A spin glass with local fields on the two-leg ladder, repeating every 24 sites

The infinite two-leg ladder consists of the integer points (x, y) with y = 0 or 1, with metric R² = x² + y². Spins σ = ±1 have H = −Σ J σσ′ − Σ η σ, with bonds on the pairs at R² = 1. The couplings have period (12,0). A cell's sites are a (0,0), b (1,0), c (2,0), d (3,0), e (4,0), f (5,0), g (6,0), h (7,0), i (8,0), j (9,0), k (10,0), l (11,0), m (0,1), n (1,1), o (2,1), p (3,1), q (4,1), r (5,1), s (6,1), t (7,1), u (8,1), v (9,1), w (10,1), x (11,1). Two letters name a bond, which may cross into the next cell. Unless listed, J = 1 and η = 0.

Sample 1: J = −1 on ab, gs, ht, lx, mn; η = −1 on h, p, r, u; η = 1 on e, g; η = −2 on b, c, m, n, t; η = 2 on x.
Sample 2: J = −1 on cd; η = −1 on b, t; η = 1 on h, p, w; η = −2 on e.
Sample 3: J = −1 on de, fr, hi, mx, no, pq; η = 1 on e, f, h, l, w; η = −2 on t; η = 2 on k, x.
Sample 4: J = −1 on al, bc, cd, fg, fr, gs, iu, no; η = −1 on v; η = 1 on o; η = −2 on a, f, u, x; η = 2 on n.

Bound each sample's ground-state energy per cell, E₀, over all configurations of the infinite lattice.

Per cell, E = −S + 2W, where S is the sum of the strengths |J| and |η|, and W is that sum over the broken (positive) terms. A loop with a negative product of J, or a path [a…b] with a negative product of J and its two end fields, must break one of these terms. If such loops and paths are weighted so that those through each term add to at most its strength, their total weight is at most W. Those tried here repeat no letter, paths have at most 6 terms, and loops must close in the infinite lattice.

Sample 1 has S = 54. Its shortest candidates have 3 terms ([gh], [ht], [mn], [mx]), and the best weights give W ≥ 3. Breaking mn, mx, h in every cell (a single letter is a field) would pay for these, but gives fgsr no break. Allowing up to 4, 5 terms (17, 32 candidates) gives 7, 8.
The certificate puts weight 1 on [gh], [mn], fgsr, hiut, [eqp], [uvwx]; 1/2 on [mx], alxm, [bam], [balx]. So E₀ ≥ −54 + 2·8 = −38.
Setting σ = +1 only on a, g, h, i, j, k, l, m, v, w, x breaks fg, iu, lx, uv, e, h, m, so W = 8 and E₀ = −38. The shortest loops and paths proved 38% of W. A ground state can break terms with spare strength only at zero density, and here these are bc, bn, cd, co, de, dp, ef, ij, jk, jv, kl, kw, no, op, qr, st, b, c, n, r, t.

Sample 2 has S = 43. Its shortest candidate has 3 terms ([ht]), and the best weights give W ≥ 1. Breaking ht in every cell would pay for it, but gives cdpo no break. Allowing up to 4, 5 terms (4, 11 candidates) gives 3, 4.
The certificate puts weight 1 on cdpo, [eqp], [efgh], [tuvw]. So E₀ ≥ −43 + 2·4 = −35.
Setting σ = −1 on the whole cell breaks cd, h, p, w, so W = 4 and E₀ = −35. The shortest loops and paths proved 25% of W.

Sample 3 has S = 47. Its shortest candidate has 3 terms ([ht]), and the best weights give W ≥ 1. Breaking ht in every cell would pay for it, but gives alxm no break. Allowing up to 4, 5 terms (6, 13 candidates) gives 4, 6.
The certificate puts weight 1 on alxm, bcon, efrq, [fgst], [hijk], [tuvw]. So E₀ ≥ −47 + 2·6 = −35.
Setting σ = +1 only on e, f, i, j, k, l, q, u, v, w, x breaks al, fg, no, qr, tu, h, so W = 6 and E₀ = −35. The shortest loops and paths proved 17% of W. Strength is spare on ab, cd, de, dp, gh, ht, iu, jv, kl, kw, mn, op, pq, rs, wx, e, k, l, x.

Sample 4 has S = 48. Its shortest candidate has 3 terms ([no]), and the best weights give W ≥ 1. Breaking no in every cell would pay for it, but gives alxm no break. Allowing up to 4 terms (12 candidates) gives 7.
The certificate puts weight 1 on [no], cdpo, efrq, ghts, ijvu, [abn], [alx]. So E₀ ≥ −48 + 2·7 = −34.
Setting σ = +1 only on c, g, o breaks al, fr, gh, iu, op, n, so W = 7 and E₀ = −34. The shortest loops and paths proved 14% of W. Strength is spare on am, bc, de, fg, hi, jk, kl, kw, mn, mx, pq, rs, tu, vw, wx, f, u, v, x.

All this took 0.1 s, with the cell's loops and paths already listed.